Which operators carry a lower bound: 10 electrons in 7 orbitals of formaldonitrone

Formaldonitrone (CH₃NO, SMILES C=[NH+][O-]). It lies in the xy plane. Bond lengths in Å: C–N 1.29; N–O 1.24. We keep 10 electrons in 7 localized RHF/def2-SVP orbitals, and freeze the other 14. Filled in the mean field: 1 = σ(C–N), 2 = s(O), 3 = πz(C–N), 4 = p(O), 5 = pz(O). Empty: 6 = πz*(C–N–O), 7 = σ*(C–N).

Let a_p and b_p remove an up and a down electron from orbital p, and E_pq = a_p†a_q + b_p†b_q. Then H = Σ h_pq E_pq + ½ Σ (pq|rs) (E_pq E_rs − δ_qr E_ps) is defined by these rounded integrals, with h_pq = h_qp and (pq|rs) = (qp|rs) = (rs|pq). Any others are set to zero. That can drop small repulsion integrals, apart from their mean field, which we add to h. With that and the rounding, this H is only a model of the active space. Energies are in millihartree.
h11 = −4881, h22 = −5346, h33 = −3881, h44 = −4980, h55 = −4818, h66 = −3739, h77 = −3351, h12 = 43, h14 = −85, h17 = 394, h24 = −30, h27 = 46, h35 = −340, h36 = 520, h47 = −93, h56 = −493
(11|11) = 847, (11|22) = 278, (11|33) = 578, (11|44) = 318, (11|55) = 336, (11|66) = 530, (11|77) = 728, (22|22) = 842, (22|33) = 267, (22|44) = 719, (22|55) = 657, (22|66) = 345, (22|77) = 272, (33|33) = 509, (33|44) = 300, (33|55) = 324, (33|66) = 482, (33|77) = 541, (44|44) = 753, (44|55) = 630, (44|66) = 362, (44|77) = 308, (55|55) = 647, (55|66) = 387, (55|77) = 327, (66|66) = 494, (66|77) = 524, (77|77) = 694
(13|13) = 71, (14|14) = 4, (16|16) = 23, (17|17) = 160, (24|24) = 124, (25|25) = 106, (26|26) = 25, (27|27) = 4, (35|35) = 24, (36|36) = 139, (37|37) = 31, (45|45) = 32, (46|46) = 6, (47|47) = 8, (56|56) = 92, (57|57) = 5, (67|67) = 37
(11|12) = −4, (11|14) = −21, (11|17) = −68, (11|24) = 10, (11|27) = 9, (11|35) = 11, (11|36) = −60, (11|47) = −29, (11|56) = −76, (22|14) = 11, (22|17) = −38, (22|27) = −20, (22|35) = 30, (22|36) = −55, (22|47) = 47, (22|56) = 177, (33|12) = −4, (33|14) = −8, (33|17) = −39, (33|24) = 5, (33|27) = 5, (33|35) = 13, (33|36) = −50, (33|47) = −20, (33|56) = −67, (44|12) = −4, (44|14) = 15, (44|17) = −45, (44|27) = −14, (44|35) = 38, (44|36) = −62, (44|47) = 43, (44|56) = 145, (55|12) = −4, (55|14) = 12, (55|17) = −41, (55|27) = −12, (55|35) = 37, (55|36) = −59, (55|47) = 29, (55|56) = 140, (66|14) = −5, (66|17) = −30, (66|24) = 4, (66|35) = 11, (66|36) = −37, (66|47) = −12, (66|56) = −37, (77|14) = −18, (77|17) = −30, (77|24) = 6, (77|27) = 7, (77|36) = −26, (77|47) = −29, (77|56) = −79
(12|17) = 4, (12|36) = 4, (13|16) = −13, (13|25) = 5, (13|26) = 7, (13|57) = −14, (13|67) = 46, (14|17) = −10, (14|35) = 5, (14|36) = −9, (14|56) = 7, (15|16) = −6, (15|37) = −8, (16|37) = 26, (16|67) = −5, (17|35) = −42, (17|36) = 114, (17|47) = −7, (17|56) = −10, (24|27) = 16, (24|36) = 5, (25|26) = 50, (27|56) = −7, (35|36) = −54, (35|56) = 11, (36|47) = −4, (36|56) = −14, (45|46) = 13, (45|67) = 4, (47|56) = 22, (57|67) = −11

E₀ is the lowest energy of this finite-basis H for 10 electrons with total spin 0. ⟨H⟩ is linear in the moments γ_pq = ⟨E_pq⟩ and Γ(pq|rs) = ⟨E_pq E_rs⟩ − δ_qr γ_ps, the spin-free one- and two-electron reduced density matrices (RDMs). As H is real, we can take the state to be real, with γ_pq = γ_qp and Γ(pq|rs) = Γ(rs|pq) = Γ(qp|sr). Minimizing ⟨H⟩ over all values of the moments that meet a chosen set of necessary conditions is a semidefinite program, and gives a lower bound (the variational 2-RDM method, or bootstrap).

Our operators are the excitations E_pq, the triplet excitations M_pq = √6 b_p†a_q, the singlet pairs S_pq = b_q a_p + b_p a_q, the triplet pairs T_pq = √6 a_q a_p, the hole pairs S† and T†, and c_p = √2 a_p and c†. The square roots only clear fractions. Averaging a state over all directions of its spin leaves γ and Γ unchanged, so we always do so, for trial states too. Then γ and Γ determine the averages of our operators' products. Normal ordering gives
⟨E_pq†E_rs⟩ = δ_pr γ_qs + Γ(qp|rs)
⟨M_pq†M_rs⟩ = 3δ_pr γ_qs − Γ(qp|rs) − 2Γ(qs|rp)
⟨S_pq†S_rs⟩ = Γ(pr|qs) + Γ(ps|qr)
For holes, add 2δ_pq w_rs + 2δ_rs w_pq − δ_ps w_rq − δ_rq w_ps to each Γ(pq|rs), where w = δ − γ.

The N-representability conditions that we impose are:
- Sum rules, two for the number of electrons and one for the total spin: Σ γ_pp = 10, Σ_r Γ(pq|rr) = 9γ_pq and Σ_r Γ(pr|rq) = −3γ_pq.
- Box bounds: 0 ≤ γ_pp ≤ 2, 0 ≤ Γ(pp|qq) ≤ 4, and any other γ is within ±1 and Γ within ±2.
- ⟨A†A⟩ ≥ 0 for each single operator A above.
- The square O†O has ⟨O†O⟩ ≥ 0 for every real combination O of the operators in a chosen basis, so that their moment matrix ⟨A†B⟩ is positive semidefinite. It has a block for each type of operator, and the constant 1 counts as type E. Complete blocks give the P (S, T), Q (S†, T†) and G (E, M) conditions.

This H is small enough to diagonalize, so we do that first. To make a trial state, we take the main kets of the exact lowest state, and optimize and round their amplitudes. This trial state, which we don't normalize, gives an upper bound. In its kets, pq creates the singlet pair a_p†b_q† + a_q†b_p†, and pp creates a_p†b_p†.
ψ = 200|11 22 33 44 55⟩ − 33|11 22 44 55 66⟩ − 21|11 22 33 44 66⟩ − 12|11 22 35 44 66⟩ − 11|22 33 44 55 77⟩ − 6|17 22 36 44 55⟩ − 4|11 22 33 44 56⟩ + 4|13 22 44 55 67⟩ − 3|11 22 44 55 77⟩ + 3|22 44 55 66 77⟩ − 2|11 22 33 47 56⟩ − |11 22 33 47 66⟩ − |15 22 33 44 67⟩ − |17 22 35 44 66⟩
Its energy is U ≈ −27369.839, and its correlation energy, counted from its first ket, is 62. The orbitals hold 1.99, 2.00, 1.93, 2.00, 1.97, 0.10 and 0.01 electrons. By the gap we mean U minus the lower bound, and by a gain or loss a rise or fall of the lower bound. We also use E₀ to judge our progress and decide when to stop.

We start with all 211 operators in the basis. The bound is then −27372.573, and the gap is 2.734. Adding the T1 and T2 conditions as well, ⟨O†O + OO†⟩ ≥ 0 for every cubic O, would leave 1.106. The question is which of our operators the bound needs, if we let the gap grow to a limit of about 10. Choices are made before rounding, and ties or very near ties are broken arbitrarily. Gains, losses and computed bounds follow from the rounded gaps, so a very small gain or loss shows as zero. Moments, matrix entries, weights and other diagnostics are each rounded from unrounded values, so they can disagree in the last digits, or show as zero when small. Numbers are computed in floating point unless they are called proved. Proved bounds are rounded outwards, and the windows between them come from the printed numbers, as do percentages. By the minimizer we mean the optimal moments, taken near their analytic centre if they aren't unique.

Leaving aside the smallest blocks:
block | operators | gap without it | gap with no other block
E | 50 | 90.4 | 67.5
M | 49 | 4.46 | 809
S | 28 | 3.68 | 5824
S† | 28 | 15.87 | 4716
T | 21 | 2.734 | 11573
T† | 21 | 4.62 | 11145

The dual solution is a certificate: it writes ⟨H⟩ as the bound plus nonnegative terms, such as weighted squares. A term's slack is its value in ψ, so the slacks add up to the gap and show where the bound, or ψ, falls short. In a tight certificate, an operator's square can therefore have a large weight only if the operator nearly annihilates ψ. A certificate's split into squares isn't unique, so squares that we quote in different places can come from different splits.

These are some of the certificate's main squares:
weight | operator | slack
616 | E17 + 0.25 E36 + 0.12 E63 + 0.08 E71 + … | 0.45
173 | E36 + 0.16 E63 + 0.11 E56 + 0.28 + … | 0.34
137 | M33 + 0.95 M11 + 0.94 M55 + 0.93 M66 + … | 0.02
134 | S55† + 0.64 S56† + 0.19 S35† − 0.15 S27† + … | 0.02
83 | M17 + 0.48 M36 + 0.24 M56 + 0.17 M53 + … | 0.11
To see why E17 and E63 go together, note that E17|17 22 36 44 55⟩ = 2 E63|11 22 33 44 55⟩ and E17|13 22 44 55 67⟩ = −E63|11 22 33 44 55⟩. In ψ, |17 22 36 44 55⟩, |13 22 44 55 67⟩ and |11 22 33 44 55⟩ have amplitudes −6, 4 and 200, so they cancel in E17 + 0.08 E63. Its square averages to 0.0061 in ψ, against 0.018 for E17 alone.
Note that E36|11 22 44 55 66⟩ = E63|11 22 33 44 55⟩. These kets have amplitudes −33 and 200 in ψ, so they cancel in E36 + 0.17 E63. Its square averages to 0.019 in ψ, against 0.071 for E36 alone.
Since S55† puts an electron into the nearly full pz(O), it nearly annihilates ψ, and its square averages to only 0.042 there.

We first remove the whole of blocks T, c and c†, which leaves a gap of 2.734. We then try removing each operator in turn, and drop E12, E21, E22, E23, E24, E32, E66, M12, M13, M15, M16, M21, M22, M23, M24, M25, M27, M31, M32, M34, M37, M42, M43, M44, M45, M46, M51, M52, M54, M57, M61, M64, M67, M72, M73, M76, M77, S12, S13, S15, S16, S17, S23, S24, S25, S26, S27, S34, S36, S37, S45, S46, S47, S56, S57, S67, T14† and T47†, which add little. That leaves a gap of 2.782. From here we remove one operator at a time. Removing an operator is like adding an infinite ε to its diagonal entry in the moment matrix. As ε grows, the bound falls at the rate Z, the operator's diagonal entry in the certificate's Gram matrix. But Z shrinks as other operators take over, at first over the range r = −Z/(dZ/dε). So Zr is a rough guide to the loss. It is usually too low, and far too low if the others can't take over fully. One extra solve gives Z and r for every operator, from the interior-point solver's Hessian on the central path at a barrier weight of gap/200. The first time, we try every removal by solving again. After that we try the four with the least Zr, five at random, and those that lost least when last tried. We take the one that loses least, and the tables show it with a random sample of the others that we tried.

Next we remove these, with the gap after each: E34 → 2.784; E43 → 2.786; M14 → 2.789; M41 → 2.793; S22 → 2.798; E42 → 2.803; S44 → 2.809; E25 → 2.815; M66 → 2.821; E52 → 2.829; E26 → 2.840; E75 → 2.850; E14 → 2.864; M75 → 2.879; M26 → 2.890; M62 → 2.890; E62 → 2.904; S14 → 2.926.

With 100 operators left, the gap is 2.926. We try 13 removals, and show 7.
operator | Z | r | Zr | loss
E33 | 0.83 | 0.032 | 0.027 | 0.033
E45 | 7.8 | 0.0020 | 0.016 | 0.030
M11 | 1.9 | 0.011 | 0.021 | 0.024
M74 | 0.0073 | 4.3 | 0.031 | 0.031
S17† | 2.9 | 0.0094 | 0.027 | 0.023
S25† | 371 | 0.0015 | 0.56 | 551
S37† | 1.7 | 0.017 | 0.029 | 0.028
We remove S17†, which puts a singlet pair into σ(C–N) and σ*(C–N).
The new minimizer has Γ(14|74) = −0.007 (0.000 in ψ; coefficient 0 in ⟨H⟩). For A = S44† and B = S17†,
⟨A†A⟩ = 4 − 4γ44 + 2Γ(44|44) = 0.000
⟨A†B⟩ = 2Γ(14|74) = −0.014, ⟨B†B⟩ = 2 − γ11 − γ77 + Γ(11|77) + Γ(17|71) = 0.012
So O = A + 0.7B has ⟨O†O⟩ = −0.014, against 0.0060 in ψ.

Next we remove E15, which leaves a gap of 2.965.

With 98 operators left, the gap is 2.965. We try 8 removals, and show 5.
operator | Z | r | Zr | loss
E33 | 0.81 | 0.032 | 0.026 | 0.03
E45 | 8.2 | 0.0021 | 0.017 | 0.03
E64 | 0.026 | 1.2 | 0.031 | 0.04
M11 | 2.1 | 0.013 | 0.027 | 0.024
S35 | 0.079 | 0.54 | 0.043 | 0.10
We remove M11, which flips the spin in σ(C–N).

Next we remove S37†, which leaves a gap of 3.01.

With 96 operators left, the gap is 3.01. We try 12 removals, and show 6.
operator | Z | r | Zr | loss
E36 | 199 | 0.11 | 22 | 28.5
E53 | 4.1 | 0.0078 | 0.032 | 0.19
E72 | 0.024 | 1.4 | 0.034 | 0.03
M53 | 4.3 | 0.012 | 0.052 | 0.12
M55 | 6.5 | 0.0054 | 0.035 | 0.04
M74 | 0.0077 | 4.3 | 0.033 | 0.04
We remove E72, which moves an electron from s(O) to σ*(C–N).

Next we remove E45, which leaves a gap of 3.07.

With 94 operators left, the gap is 3.07. We try 13 removals, and show 7.
operator | Z | r | Zr | loss
E63 | 14 | 2.6 | 36 | 50.3
E64 | 0.028 | 1.2 | 0.034 | 0.05
M74 | 0.0079 | 4.3 | 0.034 | 0.03
S11† | 69 | 0.012 | 0.83 | 68.0
S57† | 2.5 | 0.024 | 0.060 | 0.07
T12† | 31 | 0.0012 | 0.037 | 48.4
T27† | 30 | 0.0011 | 0.033 | 21.18
We remove M74, which moves an electron from p(O) to σ*(C–N) and flips its spin.

With 93 operators left, the gap is 3.10. We try 11 removals, and show 7.
operator | Z | r | Zr | loss
E33 | 0.89 | 0.035 | 0.031 | 0.12
E64 | 0.029 | 1.3 | 0.038 | 0.06
M33 | 2.1 | 0.011 | 0.023 | 0.06
M53 | 4.8 | 0.012 | 0.058 | 0.12
M55 | 7.1 | 0.0051 | 0.036 | 0.04
S47† | 11 | 0.0045 | 0.050 | 72.4
T23† | 45 | 0.00080 | 0.036 | 72.0
We remove M55, which flips the spin in pz(O). That makes E55 matter more: its loss rises from 0.13 to 0.23.
The new minimizer has Γ(47|55) = −0.010 (0.001 in ψ; coefficient 58 in ⟨H⟩, counting every term with this moment) and Γ(44|77) = 0.032 (0.028 in ψ). For A = M47, B = M55, C = M53 and D = M56,
⟨A†A⟩ = 3γ77 − 2Γ(44|77) − Γ(47|74) = 0.0015
⟨A†B⟩ = −2Γ(45|57) − Γ(47|55) = 0.0023, ⟨B†B⟩ = 3γ55 − 3Γ(55|55) = 0.0291
⟨A†C⟩ = −Γ(35|47) − 2Γ(37|45) = −0.0022, ⟨B†C⟩ = 3γ35 − 3Γ(35|55) = 0.0381, ⟨C†C⟩ = 3γ33 − 2Γ(33|55) − Γ(35|53) = 0.0658
⟨A†D⟩ = −2Γ(45|67) − Γ(47|65) = −0.0002, ⟨B†D⟩ = 3γ56 − 3Γ(55|56) = 0.0147, ⟨C†D⟩ = 3γ36 − Γ(35|56) − 2Γ(36|55) = −0.0072, ⟨D†D⟩ = 3γ66 − 2Γ(55|66) − Γ(56|65) = 0.088
So O = A − 0.8B + 0.5C + 0.2D has ⟨O†O⟩ = −0.0025, against 0.0017 in ψ.

With 92 operators left, the gap is 3.14. We try 14 removals, and show 9.
operator | Z | r | Zr | loss
E53 | 4.3 | 0.0071 | 0.031 | 0.18
E64 | 0.033 | 1.2 | 0.040 | 0.07
E71 | 4.9 | 1.8 | 8.8 | 17.57
M33 | 2.1 | 0.011 | 0.023 | 0.07
M35 | 2.1 | 0.048 | 0.10 | 0.27
S25† | 372 | 0.0016 | 0.60 | 594
T16† | 29 | 0.0081 | 0.23 | 28.4
T27† | 29 | 0.0012 | 0.035 | 21.23
T37† | 8.0 | 0.024 | 0.19 | 0.11
We remove M33, which flips the spin in πz(C–N).
The new minimizer has Γ(33|47) = −0.006 (0.003 in ψ; coefficient −40 in ⟨H⟩) and Γ(44|77) = 0.032 (0.028 in ψ). For A = M47, B = M33 and C = M35,
⟨A†A⟩ = 3γ77 − 2Γ(44|77) − Γ(47|74) = 0.0012
⟨A†B⟩ = −Γ(33|47) − 2Γ(34|73) = 0.0115, ⟨B†B⟩ = 3γ33 − 3Γ(33|33) = 0.037
⟨A†C⟩ = −2Γ(34|75) − Γ(35|74) = 0.002, ⟨B†C⟩ = 3γ35 − 3Γ(33|35) = 0.064, ⟨C†C⟩ = 3γ55 − 2Γ(33|55) − Γ(35|53) = 0.18
So O = A − 0.5B + 0.2C has ⟨O†O⟩ = −0.0059, against 0.0065 in ψ.

Next we remove these, with the gap after each: E61 → 3.26; E64 → 3.32.

With 89 operators left, the gap is 3.32. We try 13 removals, and show 5.
operator | Z | r | Zr | loss
E53 | 4.5 | 0.0072 | 0.032 | 0.22
E56 | 111 | 0.012 | 1.3 | 1.22
S35 | 0.082 | 0.51 | 0.042 | 0.09
S14† | 19 | 0.0022 | 0.042 | 53.4
T37† | 10 | 0.028 | 0.28 | 0.38
We remove S35, which takes a singlet pair from πz(C–N) and pz(O).

Next we remove M47, which leaves a gap of 3.50.

With 87 operators left, the gap is 3.50. We try 14 removals, and show 7.
operator | Z | r | Zr | loss
E35 | 3.5 | 0.017 | 0.060 | 0.54
E46 | 12 | 0.0047 | 0.056 | 0.53
E54 | 1.2 | 0.033 | 0.040 | 0.08
M53 | 3.6 | 0.018 | 0.065 | 0.14
S55 | 0.037 | 2.3 | 0.085 | 0.14
S11† | 77 | 0.015 | 1.2 | 72.0
T12† | 33 | 0.0012 | 0.040 | 48.6
We remove E54, which moves an electron from p(O) to pz(O).
The new minimizer has Γ(13|67) = −0.035 (−0.030 in ψ; coefficient 92 in ⟨H⟩) and Γ(45|57) = 0.008 (0.000 in ψ; coefficient 0 in ⟨H⟩). For A = E67, B = E57, C = E31 and D = E54,
⟨A†A⟩ = γ77 + Γ(67|76) = 0.01827
⟨A†B⟩ = Γ(57|76) = 0.00079, ⟨B†B⟩ = γ77 + Γ(57|75) = 0.0001
⟨A†C⟩ = Γ(13|67) = −0.03536, ⟨B†C⟩ = Γ(13|57) = −0.00139, ⟨C†C⟩ = γ11 + Γ(13|31) = 0.0702
⟨A†D⟩ = Γ(45|67) = −0.0048, ⟨B†D⟩ = γ47 + Γ(45|57) = 0.0022, ⟨C†D⟩ = Γ(13|54) = −0.0002, ⟨D†D⟩ = γ44 + Γ(45|54) = 0.031
So O = A − 0.9B + 0.5C + 0.2D has ⟨O†O⟩ = −0.0011, against 0.0031 in ψ.

With 86 operators left, the gap is 3.58. We try 13 removals, and show 9.
operator | Z | r | Zr | loss
E33 | 1.1 | 0.028 | 0.031 | 0.19
E47 | 118 | 0.0058 | 0.68 | 20.85
E53 | 6.5 | 0.0054 | 0.035 | 0.23
S55 | 0.038 | 2.3 | 0.087 | 0.14
S36† | 14 | 0.017 | 0.24 | 28.5
S45† | 308 | 0.020 | 6.2 | 17.73
S56† | 71 | 0.013 | 0.92 | 274.3
T12† | 33 | 0.0012 | 0.040 | 48.5
T56† | 90 | 0.0014 | 0.13 | 0.21
We remove S55, which takes a singlet pair from pz(O).

Next we remove these, with the gap after each: M53 → 3.87; E41 → 4.05; E51 → 4.17; E55 → 4.38.

With 81 operators left, the gap is 4.38. We try 11 removals, and show 6.
operator | Z | r | Zr | loss
E33 | 1.1 | 0.047 | 0.052 | 0.47
E57 | 76 | 0.0055 | 0.42 | 105.4
M35 | 0.62 | 0.16 | 0.10 | 0.10
M65 | 0.24 | 0.59 | 0.14 | 0.27
S15† | 39 | 0.0030 | 0.12 | 105.2
T12† | 35 | 0.0013 | 0.046 | 48.6
We remove M35, which moves an electron from pz(O) to πz(C–N) and flips its spin.
The new minimizer has Γ(17|17) = −0.123 (−0.109 in ψ; coefficient 160 in ⟨H⟩) and Γ(11|77) = 0.0110 (0.0091 in ψ). For A = M17, B = M35, C = M71 and D = M63,
⟨A†A⟩ = 3γ77 − 2Γ(11|77) − Γ(17|71) = 0.02866
⟨A†B⟩ = −2Γ(13|57) − Γ(17|53) = −0.0163, ⟨B†B⟩ = 3γ55 − 2Γ(33|55) − Γ(35|53) = 0.182
⟨A†C⟩ = −3Γ(17|17) = 0.3683, ⟨B†C⟩ = −2Γ(15|37) − Γ(17|35) = 0.000, ⟨C†C⟩ = 3γ11 − 2Γ(11|77) − Γ(17|71) = 5.930
⟨A†D⟩ = −2Γ(16|37) − Γ(17|36) = 0.1627, ⟨B†D⟩ = −3Γ(35|36) = 0.023, ⟨C†D⟩ = −2Γ(13|67) − Γ(17|63) = 0.036, ⟨D†D⟩ = 3γ33 − 2Γ(33|66) − Γ(36|63) = 5.68
So O = A + 0.1B − 0.06C − 0.03D has ⟨O†O⟩ = −0.00029, against 0.0031 in ψ.

Next we remove these, with the gap after each: M65 → 4.74; E53 → 5.04; E73 → 5.55; T56† → 6.04.

With 76 operators left, the gap is 6.04. We try 12 removals, and show 8.
operator | Z | r | Zr | loss
E16 | 79 | 0.018 | 1.4 | 22.97
E74 | 0.24 | 1.5 | 0.36 | 0.55
S11 | 0.23 | 1.9 | 0.44 | 0.78
S35† | 107 | 0.081 | 8.7 | 34.0
S45† | 349 | 0.050 | 17 | 168.6
T12† | 32 | 0.0018 | 0.058 | 48.8
T24† | 214 | 0.00032 | 0.068 | 28.1
T27† | 28 | 0.0022 | 0.062 | 42.8
We remove E74, which moves an electron from p(O) to σ*(C–N). That makes S77† matter more: its loss rises from 19.98 to 36.1.
The new minimizer has Γ(17|71) = 0.000 (0.004 in ψ; coefficient 160 in ⟨H⟩) and Γ(17|47) = 0.05 (0.00 in ψ; coefficient −14 in ⟨H⟩). For A = E17, B = E63, C = E71 and D = E74,
⟨A†A⟩ = γ77 + Γ(17|71) = 0.02014
⟨A†B⟩ = Γ(17|36) = −0.1523, ⟨B†B⟩ = γ33 + Γ(36|63) = 1.897
⟨A†C⟩ = Γ(17|17) = −0.1251, ⟨B†C⟩ = Γ(17|63) = 0.035, ⟨C†C⟩ = γ11 + Γ(17|71) = 1.98
⟨A†D⟩ = Γ(17|47) = 0.051, ⟨B†D⟩ = Γ(36|74) = −0.01, ⟨C†D⟩ = γ14 + Γ(17|74) = 0.00, ⟨D†D⟩ = γ44 + Γ(47|74) = 1.98
So O = A + 0.08B + 0.06C − 0.03D has ⟨O†O⟩ = −0.00087, against 0.0023 in ψ.

Next we remove these, with the gap after each: S11 → 7.36; E33 → 8.41; M56 → 9.32.

Every removal that we try now would take the gap past our limit, so we stop. A check of all the removals shows that the cheapest, of S66, would raise it to 10.18. We end with these 72 operators, for which the bound is −27379.16 and the gap is 9.32:
Block E: 1, E11, E13, E16, E17, E27, E31, E35, E36, E37, E44, E46, E47, E56, E57, E63, E65, E67, E71, E76, E77
Block M: M17, M36, M63, M71
Block S: S33, S66, S77
Block S†: all but S17† and S37†
Block T†: all but T14†, T47† and T56†

Losses don't add. Two operators that can stand in for each other lose more together than the sum, and two that need each other lose less. We try a random 40 of the 1499 pairs that share an orbital or a block. These are the three that lose most relative to the sum, the two that lose least, and three more at random:
A | B | without A | without B | without both
E16 | S12† | 22.3 | 111.3 | 295
E31 | E77 | 2.08 | 18.24 | 55.9
E36 | S56† | 52.4 | 1032 | 1109
E36 | S66† | 52.4 | 131.9 | 192.1
E47 | T34† | 110.2 | 100.0 | 182.8
S16† | S23† | 97.4 | 129.4 | 162.7
S44† | S46† | 421 | 91.9 | 645
T25† | T36† | 45.1 | 29.3 | 185.9

The sum-of-squares certificate for the conditions that we chose, rounded to rational numbers and verified in exact arithmetic, proves E₀ ≥ −27379.17. These are some of its main squares:
weight | operator | slack
564 | E17 + 0.28 E36 + 0.12 E63 + 0.18 + … | 0.6
191 | S55† + 0.47 S56† + 0.22 S35† + 0.09 S66† + … | 0.1
155 | S13† − 0.25 S16† + 0.19 S15† − 0.15 S57† + … | 0.2
149 | E36 + 0.23 E11 − 0.19 E44 + 0.17 E63 + … | 0.3
53 | M17 + 0.42 M36 − 0.1 M63 − 0.08 M71 | 0.5
46 | E56 + 0.6 E44 + 0.12 E65 − 1.12 + … | 0.1
Since E17 puts an electron into the nearly full σ(C–N), it nearly annihilates ψ, and its square averages to only 0.018 there.

With the trial state, we have proved −27379.17 ≤ E₀ ≤ −27369.83, a window of 9.34, or 15% of ψ's correlation energy. Our earlier diagonalization gave E₀ ≈ −27370.91, so the lower bound is off by 8.26 and the upper by 1.08.